Ground-state bootstrap of three planar rotors with cosine coupling

The angles φⱼ have period 2π, and nⱼ = −i ∂/∂φⱼ has no cut-off. H = n₁² + 2n₂² + n₃² + V, with
  V = −cos φ₁ − cos φ₂ − cos φ₃ + cos(φ₁ + φ₃) + 4 cos(φ₁ − φ₂) + 2 cos(φ₂ + φ₃).
Bound the ground energy E₀ on both sides.

Bounds, including derived ones, are rounded outwards (lower ones down, upper ones up). Gaps and growth factors come from the printed numbers.

The ground state is invariant under (φ₁, φ₂, φ₃) → (−φ₁, −φ₂, −φ₃). For an angle θ, write i[H, θ] = 2κm with [θ, m] = i, and V′ = i[m, V]. The stationarity of m sin tθ is the recursion 2κt⟨m cos tθ m⟩ = ⟨V′ sin tθ⟩ − ½κt³⟨cos tθ⟩. For instance, at t = 1:
  θ = φ₁ + φ₃: κ = 2, m = 0.5n₁ + 0.5n₃, V′ = 0.5 sin φ₁ + 0.5 sin φ₃ − sin(φ₁ + φ₃) − 2 sin(φ₁ − φ₂) − sin(φ₂ + φ₃)
    ⟨m cos θ m⟩ = (−2 + ⟨cos φ₁⟩ + ⟨cos φ₃⟩ − 4⟨cos(φ₁ + φ₃)⟩ − 2⟨cos(φ₁ − φ₂)⟩ − 4⟨cos(φ₂ + φ₃)⟩ − ⟨cos(2φ₁ + φ₃)⟩ − ⟨cos(φ₁ + 2φ₃)⟩ + 2⟨cos(2φ₁ + 2φ₃)⟩ + 4⟨cos(2φ₁ − φ₂ + φ₃)⟩ + 2⟨cos(φ₁ + φ₂ + 2φ₃)⟩)/16
  θ = φ₁: κ = 1, m = n₁, V′ = sin φ₁ − sin(φ₁ + φ₃) − 4 sin(φ₁ − φ₂)
    ⟨m cos θ m⟩ = 0.25 − 0.25⟨cos φ₁⟩ − ⟨cos φ₂⟩ − 0.25⟨cos φ₃⟩ − 0.25⟨cos 2φ₁⟩ + 0.25⟨cos(2φ₁ + φ₃)⟩ + ⟨cos(2φ₁ − φ₂)⟩
  θ = φ₁ − φ₂: κ = 3, m = (n₁ − 2n₂)/3, V′ = (sin φ₁ − 2 sin φ₂ − sin(φ₁ + φ₃) − 12 sin(φ₁ − φ₂) + 4 sin(φ₂ + φ₃))/3
    ⟨m cos θ m⟩ = (−12 + 2⟨cos φ₁⟩ + ⟨cos φ₂⟩ − 4⟨cos(φ₁ + φ₃)⟩ − 9⟨cos(φ₁ − φ₂)⟩ − ⟨cos(φ₂ + φ₃)⟩ − ⟨cos(2φ₁ − φ₂)⟩ − 2⟨cos(φ₁ − 2φ₂)⟩ + ⟨cos(2φ₁ − φ₂ + φ₃)⟩ + 12⟨cos(2φ₁ − 2φ₂)⟩ + 4⟨cos(φ₁ − 2φ₂ − φ₃)⟩)/36

For a real periodic F, H is the local energy ε = (H exp F)/exp F plus a positive form in the operators ∂ⱼ − ∂ⱼF. Take
  F = 0.37 cos φ₁ + 0.06 cos φ₂ + 0.49 cos φ₃ − 0.06 cos(φ₁ + φ₃) − 0.61 cos(φ₁ − φ₂) − 0.31 cos(φ₂ + φ₃)
  ∂₁F = −0.37 sin φ₁ + 0.06 sin(φ₁ + φ₃) + 0.61 sin(φ₁ − φ₂)
  ∂₂F = −0.06 sin φ₂ − 0.61 sin(φ₁ − φ₂) + 0.31 sin(φ₂ + φ₃)
  ∂₃F = −0.49 sin φ₃ + 0.06 sin(φ₁ + φ₃) + 0.31 sin(φ₂ + φ₃)
  ε = −0.898 − 0.5274 cos φ₁ − 0.5024 cos φ₂ − 0.4506 cos φ₃ + 0.06845 cos 2φ₁ + 0.5018 cos(φ₁ + φ₃) + 2.1514 cos(φ₁ − φ₂) + 0.0036 cos 2φ₂ + 1.0334 cos(φ₂ + φ₃) + 0.12005 cos 2φ₃ − 0.0222 cos(2φ₁ + φ₃) − 0.2257 cos(2φ₁ − φ₂) − 0.0294 cos(φ₁ + 2φ₃) − 0.0732 cos(φ₁ − 2φ₂) − 0.0372 cos(2φ₂ + φ₃) − 0.1519 cos(φ₂ + 2φ₃) + 0.0036 cos(2φ₁ + 2φ₃) + 0.0366 cos(2φ₁ − φ₂ + φ₃) + 0.55815 cos(2φ₁ − 2φ₂) + 0.0186 cos(φ₁ + φ₂ + 2φ₃) + 0.3782 cos(φ₁ − 2φ₂ − φ₃) + 0.14415 cos(2φ₂ + 2φ₃)
A sum of squares proves ε ≥ −3, so E₀ ≥ −3.

At level L, an operator O combines products of up to L of V's exponentials, and of up to L − 1 with one nⱼ. Every state has ⟨O†O⟩ ≥ 0, and the ground state is stationary and has ⟨O†[H, O]⟩ ≥ 0 too. The least and greatest ⟨H⟩ that they allow bound E₀, by exactly checked semidefinite duals. The gap is from the lower bound to the best trial energy, relative to the energy gained from V, −E₀ ≈ 2.49.

L | operators | lower, from ⟨O†O⟩ alone | lower | upper | gap | seconds
1 | 16 | −2.99 | −2.85 | none | 0.14 | 0.1
2 | 94 | −2.546 | −2.5014 | −1.37 | 0.0026 | 25

Trial states give E₀ ≤ −1.88 (a product state) and E₀ ≤ −2.4949 (all |nⱼ| ≤ 9). With constraints left out at level 2:

restriction | lower | distance from the best trial energy grows by
no exponential multiplies an nⱼ | −2.591 | ×15
no product of two exponentials | −2.567 | ×11
no new operator uses φ₃ | −2.521 | ×4.0

The constraints bound other means too. The last two columns are uncertified.

mean of | certified at level 2, with ⟨H⟩ ≤ the trial energy | an optimum of ⟨O†O⟩ ≥ 0 at level 1 | product state
cos(φ₁ − φ₂) | [−0.688, −0.657] | −0.68 | −0.58
cos(φ₁ + φ₃) | [0.387, 0.472] | 0.45 | 0.57
cos(φ₂ + φ₃) | [−0.511, −0.439] | −0.53 | −0.52
cos φ₁ | [0.47, 0.58] | 0.55 | 0.80

The mean of cos(φ₁ + φ₃) is provably positive, so that term is frustrated. O = −sin φ₁ + 0.5 sin φ₂ + 0.6 sin φ₃ has zero mean, ⟨O[H, O]⟩ ≤ 1.044 and ⟨O²⟩ ≥ 1.152, so E₁ − E₀ ≤ 0.907 (diagonalization gives 0.739). Second-order perturbation theory gives −4.83, which is provably too low. The harmonic approximation min V + ½Σω, with min V ≈ −6 and ω ≈ 0.72, 1.80, 5.31, gives −2.085, which is provably too high.